Relaxation rate of a birth–death process with stimulated and spontaneous emission

A count n = 0, 1, 2, … rises by one at rate b(n) = 0.25n(n − 1) + 4(n + 1) (pairwise autocatalysis + stimulated and spontaneous emission) and falls by one at rate d(n) = n + 0.1n(n − 1) + 0.1n(n − 1)(n − 2) (decay + pairwise competition + three-body loss). Bound the generator's gap Δ, with no cut-off on n.

Bounds are rounded outwards (lower ones down, upper ones up), and the constant B in Hardy's inequality is rounded up. Percentages come from the printed bounds.

For any observable f, the differences f(n+1) − f(n) decay under a tridiagonal matrix whose row n is −d(n), a(n) = b(n) + d(n+1), −b(n+1). Constants drop out, so its lowest level is Δ. A positive trial vector with successive ratios v(n) gives Chen's Barta-type bound Δ ≥ inf κ(n), κ = a(n) − d(n)/v(n−1) − b(n+1)v(n).
With v = 1, κ = 0.3n² − 0.6n − 3, and runs −3, −3.3, −3, −2.1, −0.6, 1.5, …. Its least value is at n = 1, and gives no bound.

From π(n+1)/π(n) = b(n)/d(n+1), the equilibrium π runs 0.00066, 0.0027, 0.0097, 0.029, 0.066, 0.12, 0.16, 0.18, 0.16, 0.12, 0.077, 0.042, 0.020, 0.0086, 0.0033, …, with median 7. Hardy's inequality gives Δ ≥ 1/(4B), where B is the largest product of a tail's probability and the resistance Σ1/(πb) between it and the median. From the unrounded π, the largest on each side are 0.000665 × 434 for n ≤ 0 and 0.274 × 0.256 for n ≥ 9. So Δ ≥ 1/(4 × 0.289) ≥ 0.865.

To force κ ≥ x, take p(n) = b(n+1)v(n) from the pivots p(n) = a(n) − x − b(n)d(n)/p(n−1):
n | b | d | a | p at x = 2.94, rounded down | at 2.96, up
0 | 4 | 0 | 5 | 2.06 | 2.04
1 | 8 | 1 | 10.2 | 3.37 | 3.32
2 | 12.5 | 2.2 | 16.7 | 5.59 | 5.46
3 | 17.5 | 4.2 | 25.1 | 9.01 | 8.68
4 | 23 | 7.6 | 36 | 13.6 | 13
5 | 29 | 13 | 50 | 19.3 | 18.1
6 | 35.5 | 21 | 67.7 | 26.1 | 23.6
7 | 42.5 | 32.2 | 89.7 | 34.3 | 28.8
8 | 50 | 47.2 | 116.6 | 44.8 | 31.7
9 | 58 | 66.6 | 149 | 59.8 | 24.2
10 | 66.5 | 91 | 187.5 | 83.3 | −65.5
11 | 75.5 | 121 | 232.7 | – | –
As p(10) ≥ b(11), continue with v = 1. Then κ(11 + j) − 2.94 ≥ 0.3j² + 6j + 23.76 ≥ 0, so Δ ≥ 2.94. The pivot −65.5 shows that a finite block has a level at or below 2.96, so Δ ≤ 2.96.

The same two tests, with x optimized:
pivots kept | tail v | Δ ≥ | Δ ≤ | width over the best upper bound | seconds
2 | 1 | none | 3.76 | – | 0.04
5 | 1 | none | 3.08 | – | 0.05
7 | 1 | 1.84 | 2.996 | 39% | 0.05
9 | 1 | 2.907 | 2.967 | 2.0% | 0.04
11 | 1 | 2.9476 | 2.9550 | 0.25% | 0.04
14 | 1 | 2.95128 | 2.95157 | 0.0098% | 0.05
16 | 1 | 2.95136 | 2.95139 | 0.0010% | 0.05

So 2.95136 ≤ Δ ≤ 2.95139, a width of 0.0010% of the upper bound. Hardy reaches 29% of that bound. The test function n has ⟨b⟩/Var n ≈ 45.3/5.12, about 3.00 times that bound (uncertified).